Finite-size gap criteria for a qutrit chain with a matrix-product ground state

On an infinite chain with the states |0⟩, |1⟩, |2⟩, Ω has amplitudes ⋯A(s₁)A(s₂)⋯, where
A(0) = [[1,2], [0,1]]
A(1) = [[0,2], [0,1]]
A(2) = [[0,0], [1,0]]
In H = Σhᵢ, each h projects 2 adjacent sites on the kernel of their density matrix in Ω. Bound the bulk gap Δ.

All bounds are rounded outwards (lower ones down, upper ones up). The percentage width comes from the printed bounds.

The entries of A(s₁)A(s₂) give the 2-site states that occur in Ω:
(1,1): |00⟩ + 2|02⟩ + 2|12⟩
(1,2): 4|00⟩ + 4|01⟩ + 2|10⟩ + 2|11⟩
(2,1): |02⟩ + |12⟩ + |20⟩
(2,2): |00⟩ + |01⟩ + |10⟩ + |11⟩ + 2|20⟩ + 2|21⟩
They span 4 of 9 dimensions. Products of length 2 span all 2×2 matrices and 3 sites have exactly 4 zero-energy states. So on any longer stretch those differ only by their end indices, and Ω is the infinite chain's only one. The range of h is the orthogonal complement, spanned by these orthogonal vectors (squared norms in brackets):
φ₁ = |22⟩ (1)
φ₂ = |02⟩ − |12⟩ (2); φ₃ = |10⟩ − |11⟩ (2); φ₄ = 2|01⟩ − 2|10⟩ − 2|11⟩ + |21⟩ (13); φ₅ = 52|00⟩ − 32|01⟩ − 13|02⟩ − 20|10⟩ − 20|11⟩ − 13|12⟩ + 26|20⟩ − 16|21⟩ (5798)

H² is H plus anticommutators, and only those of overlapping terms can be negative. Projectors obey {h₁,h₂} ≥ −c(h₁ + h₂), where c² is the largest eigenvalue x < 1 of h₁h₂. Its distinct blocks with such an x above 0:
On the 26 states connected to |000⟩ h₁ and h₂ have ranks 14 and 14; x = 0.792
So c ≤ 0.89: H² ≥ (1 − 2c)H has coefficient −0.78 and fails.

Finite-size criteria. Let εₘ be the least nonzero level of m consecutive terms. Here ε₅ ≥ 0.1087, so for weights wⱼ the translates of (Σwⱼhⱼ)² sum to at least ε₅(Σwⱼ)²H/5, by Cauchy–Schwarz. That sum counts the products of terms n apart with weight qₙ = Σwⱼwⱼ₊ₙ. Compared with q₁H², it lacks only products of commuting terms, which are ≥ 0, and h² = h bounds its excess.
Knabe's flat weights: w = (1, 1, 1, 1, 1), q = (5, 4, 3, 2, 1), so 4H² + H ≥ (5²/5)·0.1087H, which is empty unless ε₅ > 1/5.
Gosset and Mozgunov's j(m + 1 − j): w = (5, 8, 9, 8, 5), q = (259, 224, 154, 80, 25), so 224H² + 35H ≥ (35²/5)·0.1087H, which is empty unless ε₅ > 1/7.

The transfer map E(X) = ΣA(s)XA(s)ᵀ is [[1,2,2,8], [0,1,0,4], [0,0,1,4], [1,0,0,2]] on X₁₁,X₁₂,X₂₁,X₂₂. From (x − 1)(x − 5)(x² + x + 2) = 0 its top eigenvalue is λ = 5, with left eigenvector L = [[2,1], [1,8]] and right R = [[3,1], [1,1]]. The next in modulus is 1.414e^(±0.62πi), so the correlation length is 0.792.

Upper bound. Superpose, with phases zˣ = e^(ikx), the states in which site x has B in place of A, where B(0) = 3e₁₁ − e₂₁ − e₂₂, B(1) = −e₂₂, B(2) = 4e₂₁ in matrix units eᵢⱼ. A term of H feels only the copies with B under it, and each φ with N ≠ 0 contributes:
φ | N = ⟨φ|BA + zAB⟩ | tr(N†LNR)/‖φ‖²
φ₃ | −2ze₁₁ − ze₂₁ | 30
φ₄ | 4ze₁₁ + (12+4z)e₁₂ + 2ze₂₁ + (6+2z)e₂₂ | 1200/13 + (960/13) cos k
φ₅ | (156−116z)e₁₁ + (120+40z)e₁₂ + (78−58z)e₂₁ + (60+20z)e₂₂ | 393840/2899 − (285840/2899) cos k
The sum 57570/223 − (5520/223) cos k, over λ²tr(LR) = 400, is the energy per site: 6033/8920 at k = 2π/3. Less their component 19/16 along Ω, copies 0,1,2,3 sites apart overlap by 1143/256, −0.605, −0.344, 0.102, and the Fourier sum of all overlaps is the squared norm per site, 5.626. So Δ ≤ 0.121. The single mode Σₓe^(ikx)(Oₓ − ⟨O⟩)Ω with O = |2⟩⟨2| and k = π gives 0.149. Optimizing B on 1, 2, 3, 4, 5 sites (8, 24, 72, 216, 648 parameters, 4 s) gives Δ ≤ 0.1130, 0.11000, 0.10986, 0.10985, 0.10985 at k = 5π/8.

The lower bounds from each length follow, but no length makes a finite-size criterion positive. A semidefinite program also finds a γ for which H² − γH splits into positive m-term pieces and positive distant products, so Δ ≥ γ.
m | largest matrix | εₘ ≥ | unknowns in the program | γ | seconds
2 | 26 | 0.1102 | 11 | fails (≈ −0.014) | 0.02
3 | 80 | 0.1103 | 254 | 0.1060 | 0.2
4 | 242 | 0.1097 | 2927 | 0.10917 | 11
5 | 728 | 0.1087 | – | not run | 0.5

So 0.10917 ≤ Δ ≤ 0.10985, a width of 0.62% of the upper bound.

Multiplying A(0) by t and rebuilding h gives these brackets, from γ on 3 terms and B on 4 sites:
t | correlation length | Δ
1/3 | 1.40 | 0.00328 to 0.00748
1/2 | 0.923 | 0.0207 to 0.0242
1 | 0.792 | 0.106 to 0.110
2 | 0.984 | 0.0434 to 0.0524
3 | 1.27 | 0.00444 to 0.0174